Twelve impenetrable particles of unequal masses

Point particles of masses 3, 6, 1, 6, 6, 2, 4, 6, 3, 2, 2 and 4 keep that order in a hard box of length 1. H = −Σ(1/mᵢ)∂ᵢ², and ψ vanishes at every contact, so this is a billiard in a 12-simplex. Bound its ground energy E, in units of π².

Bounds are rounded outwards (lower ones down, upper ones up). Percentages come from the printed bounds.

Equal masses m are free fermions with E = 650/m, and adding mass lowers E, so 325/3 ≤ E ≤ 650.

Let s₀, …, s₁₂ be the gaps. Their product φ is positive, and its local energy Hφ/φ, whose minimum is a lower bound (Barta), is 2/(3s₀s₁) + 1/(3s₁s₂) + 2/(s₂s₃) + 1/(3s₃s₄) + 1/(3s₄s₅) + 1/(s₅s₆) + 1/(2s₆s₇) + 1/(3s₇s₈) + 2/(3s₈s₉) + 1/(s₉s₁₀) + 1/(s₁₀s₁₁) + 1/(2s₁₁s₁₂). Apply AM–GM with the weights (6, 2, 8, 2, 3, 5, 4, 3, 4, 5, 5, 5)/52. The resulting monomial is least at s = (6, 8, 10, 10, 5, 8, 9, 7, 7, 9, 10, 10, 5)/104, so π²E ≥ 8×52³/(5¹⁰·6⁶·7¹⁴·8²⁴·9¹⁸·10⁵⁵·12⁸·16⁴·18¹²·20⁵)^(1/52), or E ≥ 133.9.

Dropping the kinetic energy of every (k + 1)-th particle turns it into a wall that may stand anywhere. A block between walls costs e/length², and by Hölder the blocks together cost at least (Σ∛e)³. Unequal blocks are triangles and tetrahedra, certified by finite elements. Their e and all cube roots are rounded down.

k | frozen particles | blocks' masses and e | cost
1 | 1, 3, 5, 7, 9, 11 | (6) 1/6; (6) 1/6; (2) 1/2; (6) 1/6; (2) 1/2; (4) 1/4 | (0.550 + 0.550 + 0.793 + 0.550 + 0.793 + 0.629)³ ≥ 57.73
1 | 2, 4, 6, 8, 10, 12 | (3) 1/3; (1) 1; (6) 1/6; (4) 1/4; (3) 1/3; (2) 1/2 | (0.693 + 1 + 0.550 + 0.629 + 0.693 + 0.793)³ ≥ 82.76
2 | 1, 4, 7, 10 | (6, 1) 2.475; (6, 2) 1.555; (6, 3) 1.214; (2, 4) 1.821 | (1.352 + 1.158 + 1.066 + 1.221)³ ≥ 110.3
2 | 2, 5, 8, 11 | (3) 1/3; (1, 6) 2.475; (2, 4) 1.821; (3, 2) 2.062; (4) 1/4 | (0.693 + 1.352 + 1.221 + 1.272 + 0.629)³ ≥ 137.9
2 | 3, 6, 9, 12 | (3, 6) 1.214; (6, 6) 5/6; (4, 6) 1.031; (2, 2) 5/2 | (1.066 + 0.941 + 1.010 + 1.357)³ ≥ 83.68
3 | 1, 5, 9 | (6, 1, 6) 4.941; (2, 4, 6) 4.058; (2, 2, 4) 5.629 | (1.703 + 1.595 + 1.778)³ ≥ 130.7
3 | 2, 6, 10 | (3) 1/3; (1, 6, 6) 5.220; (4, 6, 3) 3.506; (2, 4) 1.821 | (0.693 + 1.734 + 1.519 + 1.221)³ ≥ 137.9
3 | 3, 7, 11 | (3, 6) 1.214; (6, 6, 2) 3.665; (6, 3, 2) 4.415; (4) 1/4 | (1.066 + 1.541 + 1.640 + 0.629)³ ≥ 115.9
3 | 4, 8, 12 | (3, 6, 1) 6.416; (6, 2, 4) 3.962; (3, 2, 2) 6.125 | (1.858 + 1.582 + 1.829)³ ≥ 146.2

Each particle moves in k of its k + 1 rows, so E ≥ 57.73 + 82.76 ≥ 140.4, E ≥ (110.3 + 137.9 + 83.68)/2 ≥ 165.9 and E ≥ (130.7 + 137.9 + 115.9 + 146.2)/3 ≥ 176.9. From above, try Πsᵃ, with a power a for each gap.

gap | adjacent Σ1/m | a | Σ(1/m)/(2a − 1) | mean s
s₀ | 1/3 | 5/4 | 2/9 | 3.5/50 = 0.070
s₁ | 1/3 + 1/6 = 1/2 | 5/4 | 1/3 | 3.5/50 = 0.070
s₂ | 1/6 + 1 = 7/6 | 7/4 | 7/15 | 4.5/50 = 0.090
s₃ | 1 + 1/6 = 7/6 | 7/4 | 7/15 | 4.5/50 = 0.090
s₄ | 1/6 + 1/6 = 1/3 | 5/4 | 2/9 | 3.5/50 = 0.070
s₅ | 1/6 + 1/2 = 2/3 | 3/2 | 1/3 | 4/50 = 0.080
s₆ | 1/2 + 1/4 = 3/4 | 3/2 | 3/8 | 4/50 = 0.080
s₇ | 1/4 + 1/6 = 5/12 | 5/4 | 5/18 | 3.5/50 = 0.070
s₈ | 1/6 + 1/3 = 1/2 | 5/4 | 1/3 | 3.5/50 = 0.070
s₉ | 1/3 + 1/2 = 5/6 | 3/2 | 5/12 | 4/50 = 0.080
s₁₀ | 1/2 + 1/2 = 1 | 7/4 | 2/5 | 4.5/50 = 0.090
s₁₁ | 1/2 + 1/4 = 3/4 | 3/2 | 3/8 | 4/50 = 0.080
s₁₂ | 1/4 | 1 | 1/4 | 3/50 = 0.060

With Σ(2a + 1) = 50 and the fourth column's sum, Dirichlet's integral gives π²E ≤ 49×48×(161/36)/4. A polynomial factor improves on it:

degree | terms | E ≤ | excess over 176.9 | time
0 | 1 | 266.5 | 51% | 10 ms
1 | 13 | 263.8 | 49% | 10 ms
2 | 91 | 242.5 | 37% | 30 ms
3 | 455 | 237.0 | 34% | 0.7 s

So 176.9 ≤ E ≤ 237.0, where the lower bound is that of k = 3. The last trial state has the mean gaps (0.063, 0.071, 0.094, 0.094, 0.063, 0.078, 0.081, 0.068, 0.072, 0.085, 0.091, 0.082, 0.058).